Raising a 2-RDM bound without knowing the answer: 9 electrons in 8 orbitals of HS···H···AlH₂ with H1 1.33 Å from S and 2.84 Å from Al

The reacting complex HS···H···AlH₂, with H1 1.33 Å from S and 2.84 Å from Al, in a straight line. We keep 9 electrons in 8 atom-centred combinations of ROHF/6-31G* orbitals of the doublet, and freeze the other 24. They are 1 = sp(S→H3), 2 = s(H3), 3 = sp(S), 4 = s(H1), 5 = sp(S→H1), 6 = p(S), 7 = sp(Al), 8 = p(Al).

H = Σ h_pq E_pq + ½ Σ (pq|rs)(E_pq E_rs − δ_qr E_ps), where E_pq = a_p†a_q + b_p†b_q, and a and b annihilate up and down electrons. Our bounds are for this finite model, defined by these rounded integrals, with h_pq = h_qp, (pq|rs) = (qp|rs) = (rs|pq) and all others zero. Repulsion integrals under 4 were replaced by their mean field. All energies are in millihartree.
h11 = −3649, h22 = −2918, h33 = −3626, h44 = −3033, h55 = −3656, h66 = −3331, h77 = −1562, h88 = −1228, h12 = −367, h13 = −212, h14 = −64, h15 = −167, h17 = 7, h23 = −86, h24 = 19, h25 = −66, h27 = −11, h34 = −65, h35 = −224, h37 = −12, h45 = −373, h47 = −72, h57 = 31, h68 = −7
(11|11) = 602, (11|22) = 430, (11|33) = 460, (11|44) = 331, (11|55) = 496, (11|66) = 454, (11|77) = 148, (11|88) = 120, (22|22) = 794, (22|33) = 289, (22|44) = 256, (22|55) = 328, (22|66) = 316, (22|77) = 138, (22|88) = 115, (33|33) = 574, (33|44) = 291, (33|55) = 459, (33|66) = 449, (33|77) = 138, (33|88) = 113, (44|44) = 813, (44|55) = 433, (44|66) = 318, (44|77) = 247, (44|88) = 174, (55|55) = 599, (55|66) = 454, (55|77) = 165, (55|88) = 130, (66|66) = 461, (66|77) = 148, (66|88) = 121, (77|77) = 378, (77|88) = 292, (88|88) = 312
(12|12) = 16, (13|13) = 56, (15|15) = 52, (16|16) = 42, (23|23) = 9, (34|34) = 8, (35|35) = 56, (36|36) = 78, (45|45) = 16, (47|47) = 4, (56|56) = 42, (78|78) = 34
(11|12) = 27, (11|13) = 58, (11|15) = 31, (11|24) = −6, (11|34) = 6, (11|37) = 4, (22|12) = 32, (22|13) = 48, (22|15) = 30, (22|23) = −43, (22|24) = −6, (22|35) = −9, (33|12) = −15, (33|13) = −8, (33|14) = 5, (33|15) = −29, (33|23) = 20, (33|24) = −4, (33|25) = 6, (33|34) = 20, (33|35) = −9, (33|37) = 5, (33|45) = −14, (44|13) = −9, (44|14) = −4, (44|15) = 30, (44|24) = −7, (44|34) = −44, (44|35) = 49, (44|45) = 31, (44|47) = −14, (44|57) = −6, (55|13) = 4, (55|15) = 31, (55|23) = 6, (55|24) = −6, (55|35) = 58, (55|45) = 27, (55|47) = −7, (55|57) = −4, (66|13) = 22, (66|15) = 13, (66|23) = 4, (66|24) = −4, (66|35) = 22, (66|37) = 4, (77|13) = −4, (77|15) = 6, (77|34) = −12, (77|35) = 13, (88|15) = 4, (88|34) = −7, (88|35) = 8
(12|13) = 14, (12|15) = 9, (12|23) = −4, (12|35) = −6, (13|15) = 7, (13|23) = −14, (13|25) = −5, (13|34) = 6, (13|35) = −29, (13|45) = −6, (14|35) = −5, (15|23) = −7, (15|34) = −7, (15|35) = 7, (15|45) = 9, (16|36) = 27, (16|56) = 14, (23|35) = 6, (34|35) = −14, (34|45) = −4, (35|45) = 14, (36|56) = 27

We want a good lower bound on the energy E of the lowest doublet, and will compare with a trial state only at the end. The variational 2-RDM (two-electron reduced density matrix) lower bound, or bootstrap, is a semidefinite program. Its unknowns are the one- and two-body moments (expectation values), and it minimizes ⟨H⟩ under conditions that the true state meets. The moments that it finds, the minimizer, need not be those of any state. They can be taken real, and averaged over spin rotations and the changes of orbitals' signs that leave H unchanged. For an open shell, averaging over rotations makes the program smaller but the bound weaker. We start with the sum rules ⟨N⟩ = 9, ⟨E_pq N⟩ = 9⟨E_pq⟩ and ⟨S²⟩ = ¾, and with ⟨O†O⟩ ≥ 0 for every O that removes two electrons (the P condition), adds two (Q) or moves one (G). At each step we try further conditions, going on to larger ones, up to a limit, if none gains much. We shortlist them by their results, and from that list keep the cheapest that gains at least nine tenths as much as the best.

For orbital 1, say, α1 = a1†a1, β1 = b1†b1, α1′ = 1 − α1, n1 = E11, q1 = n1 − 1, S1 is its spin, and z1 and s1 project on zero and single occupation. Numbers are computed in floating point unless they are called proved. Proved bounds are rounded outwards. Unproved energies and gains can be off by 1 in their last digit, as we round them so that they add up. Working uses the printed numbers, an expectation value given without working uses the unrounded moments, and a 0 may be a small number rounded.

Step 1. P, Q and G give −17852.019. We show a few of the moments, rounded, in units of 10⁻⁴.
moment | meaning | minimizer
q5 | excess electrons in sp(S→H1) | 830
q1 | excess electrons in sp(S→H3) | 631
q2 | excess electrons in s(H3) | −593
q1q2 | excess electrons in sp(S→H3) times excess electrons in s(H3) | −3990
q4q5 | excess electrons in s(H1) times excess electrons in sp(S→H1) | −3870
q4q7 | excess electrons in s(H1) times excess electrons in sp(Al) | −162
S1·S2 | spin correlation of sp(S→H3) and s(H3) | −4462
S4·S5 | spin correlation of s(H1) and sp(S→H1) | −4308
S4·S7 | spin correlation of s(H1) and sp(Al) | −373
E21 | an electron from sp(S→H3) to s(H3) | 9723
E54 | an electron from s(H1) to sp(S→H1) | 9555
E21² | a pair from sp(S→H3) to s(H3) | 3947

Erdahl's T1 condition is ⟨O†O + OO†⟩ ≥ 0 for any sum O of products of three annihilators. The three-body terms cancel. T2 is like T1, but for products of a creator followed by two annihilators. The negative eigenvalues of the whole T1 matrix, over spin orbitals, add up to −898 in those units, with most weight on products of the orbitals 457 (13%), 127 (13%), 125 (4%) and 368 (4%). Those of T2 add up to −4079, led by 7†12 (3%), 7†45 (2%), 4†47 (2%) and 2†27 (2%).

To find the numbered tests, we scan thousands of simple inequalities at the minimizer, and pick a few that it breaks, favouring short ones with a large estimated gain.

(1) X = α1 + α2 + β7 − β1 − β2 takes integer values, so X(X − 1) ≥ 0.
⟨½X(X − 1)⟩ = ⟨β1 + β2 − α1β1 + α1α2 − β1α2 − α1β2 + β1β2 + α1β7 − β1β7 − α2β2 + α2β7 − β2β7⟩ = 5316 + 4703 − 2334 + 25 − 2999 − 2999 + 25 + 2628 − 2617 − 1713 + 2267 − 2336 = −34, which is impossible.

(2) This tests a diagonal element of T1 on s(H1), sp(S→H1) and sp(Al), with u = a4a5a7, writing (u,v) for ⟨u†v + vu†⟩.
(u,u) = ⟨α4α5α7 + α4′α5′α7′⟩ = ⟨1 − α4 − α5 − α7 + α4α5 + α4α7 + α5α7⟩ = 10000 − 4703 − 5415 − 4917 + 156 + 2145 + 2716 = −18, which is impossible.

Braces limit O to some orbitals. Three sets in braces give the orbitals for each of O's three factors. Doublet or quartet limits O to that spin. We can ask that a few orbitals have a positive reduced density matrix, with only the electron numbers and spins that the other orbitals can complete. Its higher moments are new unknowns, shared with any other condition on those orbitals. The Brillouin conditions are ⟨[H, E_pq]⟩ = 0, which holds in any eigenstate.
A condition's cost is its number of Lagrange multipliers: one for an equation or inequality, and r(r + 1)/2 for each spin block with r rows, which makes 6304 for P, Q and G. Its least eigenvalue is that of its matrix at the current minimizer, in the moments' units, with a row for each distinct product of operators. Its gain is the rise in the bound when we add it and solve again. A density matrix has a row for each allowed state. Higher moments are chosen to make the least eigenvalue as large as possible, even where kept conditions share them.
To search for good orbitals for a type of condition, we estimate the gains of many choices, solve with up to three of the most promising, and list the best. Other candidates may just take the orbitals of a numbered test. In all we solve with 14 conditions, and list 9.
condition | cost | least eigenvalue | gain
(1) alone | 1 | – | 0.028
(2) alone | 1 | – | 0.034
T1 on {4}{5}{7} | 4 | −18 | 0.034
Brillouin conditions | 28 | – | 0.000
T2 on {1,4,7}†{1}{2,5} | 99 | −45 | 0.048
density matrix of {1,2,5} | 105 | −1.1 | 0.302
doublet T2 on {1,2,5}†{7}{1,2,7} | 120 | −56 | 0.051
T1 on {1,2,3,7} | 220 | −58 | 0.071
quartet T2 on {1,3,5}†{1,3,4,5}{2,3,4,5} | 465 | −9.1 | 0.360
Nothing comes from the Brillouin conditions, since P, Q and G are the same in any orbitals, so that no rotation of the minimizer can lower its energy. We keep quartet T2 on {1,3,5}†{1,3,4,5}{2,3,4,5}, and the bound rises to −17851.659.

Step 2. From here on we mostly pick moments that have changed a lot, or that a test below depends on.
moment | meaning | last minimizer | minimizer
q4q5 | excess electrons in s(H1) times excess electrons in sp(S→H1) | −3870 | −3877
S1·S5 | spin correlation of sp(S→H3) and sp(S→H1) | 163 | 137
S2·S5 | spin correlation of s(H3) and sp(S→H1) | −166 | −139
S6·S8 | spin correlation of p(S) and p(Al) | −16 | −17
E54 | an electron from s(H1) to sp(S→H1) | 9555 | 9558

The negative eigenvalues of T1 add up to −840, led by 457 (15%), 127 (13%), 125 (4%) and 368 (3%). Those of T2 add up to −3794, led by 7†12 (3%), 7†45 (2%), 4†47 (2%) and 2†27 (2%).

(3) W = 8 S6·S8 + 3 S2·S6 vanishes unless p(S) has an unpaired electron. If only orbital 8 has one too, W ≥ −6, and if only 2 has, W ≥ −9/4. If both have, W is 11/4 in the quartet and −25/4 or ¾ in the doublets. So W ≥ −(25/4) s6.
⟨(25/4) s6 + 8 S6·S8 + 3 S2·S6⟩ = (25/4)(20) + 8(−17) + 3(−3) = −20, which is impossible.

(4) This tests the amplitude for moving two electrons from sp(S→H3) and s(H3) to sp(S→H1) and sp(Al) with the T1 operators u = a4a5a7 and v = a1a2a4.
(u,u) = ⟨α4α5α7 + α4′α5′α7′⟩ = ⟨1 − α4 − α5 − α7 + α4α5 + α4α7 + α5α7⟩ = 10000 − 4703 − 5416 − 4916 + 156 + 2144 + 2715 = −20, which is already impossible
(v,v) = ⟨α1α2α4 + α1′α2′α4′⟩ = ⟨1 − α1 − α2 − α4 + α1α2 + α1α4 + α2α4⟩ = 10000 − 5317 − 4701 − 4703 + 26 + 2493 + 2214 = 12
(u,v) = ⟨a5†a7†a2a1⟩ = 6
For O = 3u − v, (O,O) = 9(−20) + 12 − 6(6) = −204, which is impossible.

We solve with 12 conditions, and list 8.
condition | cost | least eigenvalue | gain
(4) alone | 1 | – | 0.031
(3) alone | 1 | – | 0.005
T1 on {4}{1,5}{2,7} | 46 | −22 | 0.046
density matrix of {2,6,8} | 105 | −0.25 | 0.012
density matrix of {4,5,7} | 105 | −2.9 | 0.168
quartet T2 on {1,2,3,5}†{1,4,5}{2,4,5,7} | 666 | −11 | 0.273
doublet T2 on {1,2,3,4,5,7}†{1,2}{2,3} | 903 | −47 | 0.134
T1 on {1,5}{1,3,4,5}{2,3,4,7} | 925 | −25 | 0.318
We keep T1 on {1,5}{1,3,4,5}{2,3,4,7}, and the bound rises to −17851.341.

Step 3. The unit is now 10⁻⁵.
moment | meaning | last minimizer | minimizer
z6 | p(S) empty | 144 | 184
S1·S7 | spin correlation of sp(S→H3) and sp(Al) | −265 | −817
S4·S7 | spin correlation of s(H1) and sp(Al) | −3720 | −3196
S6·S8 | spin correlation of p(S) and p(Al) | −166 | −165
E54 | an electron from s(H1) to sp(S→H1) | 95578 | 95627

The negative eigenvalues of T1 add up to −5431, led by 457 (9%), 127 (7%), 368 (5%) and 477 (4%). Those of T2 add up to −28060, led by 5†45 (2%), 4†45 (2%), 4†47 (2%) and 4†12 (2%).

(5) The spin of p(Al) can couple to p(S) only while that holds one electron, and S6·S8 is −¾ in a singlet and ¼ in a triplet. So S6·S8 ≥ −¾ s6.
⟨¾ s6 + S6·S8⟩ = ¾(194) + (−165) = −19.5, which is impossible.

T2′ extends T2 by letting each of its two squares add its own single annihilators, on any of the same orbitals, to O.
We solve with 16 conditions, and list 10.
condition | cost | least eigenvalue | gain
density matrix of {6,8} | 15 | −3.3 | 0.004
Brillouin conditions | 28 | – | 0.008
density matrix of {4,5,7} | 105 | −12 | 0.079
quartet T2 on {1,2,4,5} | 300 | −39 | 0.019
doublet T2 on {4,5,6}†{5,7}{4,5,7} | 300 | −83 | 0.010
quartet T2 on {1,2,3,5}†{1,4,5}{2,4,5,7} | 666 | −90 | 0.149
T1 on {2,4,5,7,8} | 875 | −212 | 0.120
density matrix of {1,2,3,5} | 944 | −2.5 | 0.274
T1 on {2,3,4,5,6,7} | 2695 | −254 | 0.303
T2′ on {1,2,4,5} | 2928 | −79 | 0.055
We keep the density matrix of {1,2,3,5}, and the bound rises to −17851.067.

Step 4. The unit is now 10⁻⁴.
moment | meaning | last minimizer | minimizer
n8 | electrons in p(Al) | 38 | 35
S1·S7 | spin correlation of sp(S→H3) and sp(Al) | −82 | 16
S2·S7 | spin correlation of s(H3) and sp(Al) | 101 | 2
E51 | an electron from sp(S→H3) to sp(S→H1) | 433 | 440
E54 | an electron from s(H1) to sp(S→H1) | 9563 | 9566

The negative eigenvalues of T1 add up to −544, led by 457 (10%), 127 (9%), 368 (5%) and 477 (4%). Those of T2 add up to −2731, led by 7†45 (2%), 4†47 (2%), 5†45 (2%) and 4†45 (2%).

(6) X = α3′ + α6′ − α8 takes integer values, so X(X − 1) ≥ 0.
⟨½X(X − 1)⟩ = ⟨α8 + α3′α6′ − α3′α8 − α6′α8⟩ = 17 + 0 − 4 − 17 = −4, which is impossible.

We solve with 7 conditions, and list 4.
condition | cost | least eigenvalue | gain
(6) for every choice of orbitals | 56 | – | 0.010
T1 on {1,2,3,4}{2,3,4,5}{1,3,4,5,7} | 2226 | −28 | 0.404
quartet T2 on {1,2,3,4,5}†{1,2,3,4}{2,3,4,5,7} | 2485 | −15 | 0.576
doublet T2 on {1,2,4,5}†{4,5,7}{2,3,4,5,7} | 3570 | −22 | 0.207
We keep quartet T2 on {1,2,3,4,5}†{1,2,3,4}{2,3,4,5,7}, and the bound rises to −17850.491.

Step 5. The unit is now 10⁻⁵.
moment | meaning | last minimizer | minimizer
n8 | electrons in p(Al) | 345 | 315
S1·S7 | spin correlation of sp(S→H3) and sp(Al) | 155 | −142
S2·S7 | spin correlation of s(H3) and sp(Al) | 19 | 454
S3·S6 | spin correlation of sp(S) and p(S) | 1 | 3
E21 | an electron from sp(S→H3) to s(H3) | 97232 | 97268

The negative eigenvalues of T1 add up to −3610, led by 457 (13%), 127 (10%), 368 (7%) and 477 (5%). Those of T2 add up to −16251, led by 4†47 (2%), 7†45 (2%), 5†57 (2%) and 4†57 (2%).

(7) X = α3′ + β6′ − β8 takes integer values, so X(X − 1) ≥ 0.
⟨½X(X − 1)⟩ = ⟨β8 + α3′β6′ − α3′β8 − β6′β8⟩ = 158 + 4 − 35 − 157 = −30, which is impossible.

We solve with 14 conditions, and list 10.
condition | cost | least eigenvalue | gain
Brillouin conditions | 28 | – | 0.004
density matrix of {3,6,8} | 105 | −2.2 | 0.011
(7) for every choice of orbitals | 168 | – | 0.006
T1 on {2,3,4,5,7} | 875 | −261 | 0.126
T2 on {2,4,5,7}†{4,5}{2,4,5,7} | 1386 | −199 | 0.048
density matrices of {1,4,5,7} and {2,4,5,7} | 1888 | −5.7 | 0.356
T1 on {1,2,3,4}{2,3,4,5}{1,3,4,5,7} | 2226 | −218 | 0.176
doublet T2 on {1,2,4,5,7}†{2,7}{1,2,3,4,5,7} | 5050 | −304 | 0.054
T1 on {1,3,4,5,6,7,8} | 6958 | −249 | 0.268
T2 on {1,4,5,6,7}†{2,4,6,7}{4,5,7,8} | 12015 | −209 | 0.112
We keep the density matrices of {1,4,5,7} and {2,4,5,7}, and the bound rises to −17850.135.

We stop here, at our limit of five steps.

How much is still missing? The bound has risen by 1.884, while the sum of T2's negative eigenvalues, in units of 10⁻³, has gone from −408 to −110. But that sum can't see what T2 itself misses, so a small one doesn't mean a small gap. To know, we need an upper bound.
A configuration lists the number of electrons in each orbital. The upper bound comes from a trial state, here the lowest doublet eigenvector, at −17849.109. Its main configurations, with their weights rounded down, are 11211210 34.0%, 11202210 13.7%, 20211210 13.4%, 02211210 9.6%, 11220210 9.4%, 20202210 4.9%. So the gap was 2.910 and is now 1.026, with 65% of it closed.

These five additions cost 6707. Leaving out each addition in turn would lose 0.000, 0.004, 0.194, 0.360 and 0.356. So quartet T2 on {1,3,5}†{1,3,4,5}{2,3,4,5} could now be dropped. For comparison, P, Q and G would leave 1.307 with all of T1 at a cost of 15792, or 0.038 with all of T2′ at a cost of 164856.

For the member of the multiplet with Sz = S, which S₊ annihilates, instead of the average over rotations, P, Q and G alone would cost 18200 and leave an energy gap of 2.051.

For the conditions that we kept, the Lagrange multipliers write H as a constant plus terms with nonnegative expectation values (a sum-of-squares certificate, too long to print). Rounding them and the trial state, checking in exact arithmetic and rounding the result outwards proves −17850.136 ≤ E ≤ −17849.109.
Evaluating the certificate in the trial state shows where the remaining gap is, rounded so as to add up: 0.121 in P, 0.115 in Q, 0.316 in G, 0.023 in T1 on {1,5}{1,3,4,5}{2,3,4,7}, 0.060 in the density matrix of {1,2,3,5}, 0.233 in quartet T2 on {1,2,3,4,5}†{1,2,3,4}{2,3,4,5,7} and 0.158 in the density matrices of {1,4,5,7} and {2,4,5,7}. The other condition has under 0.001.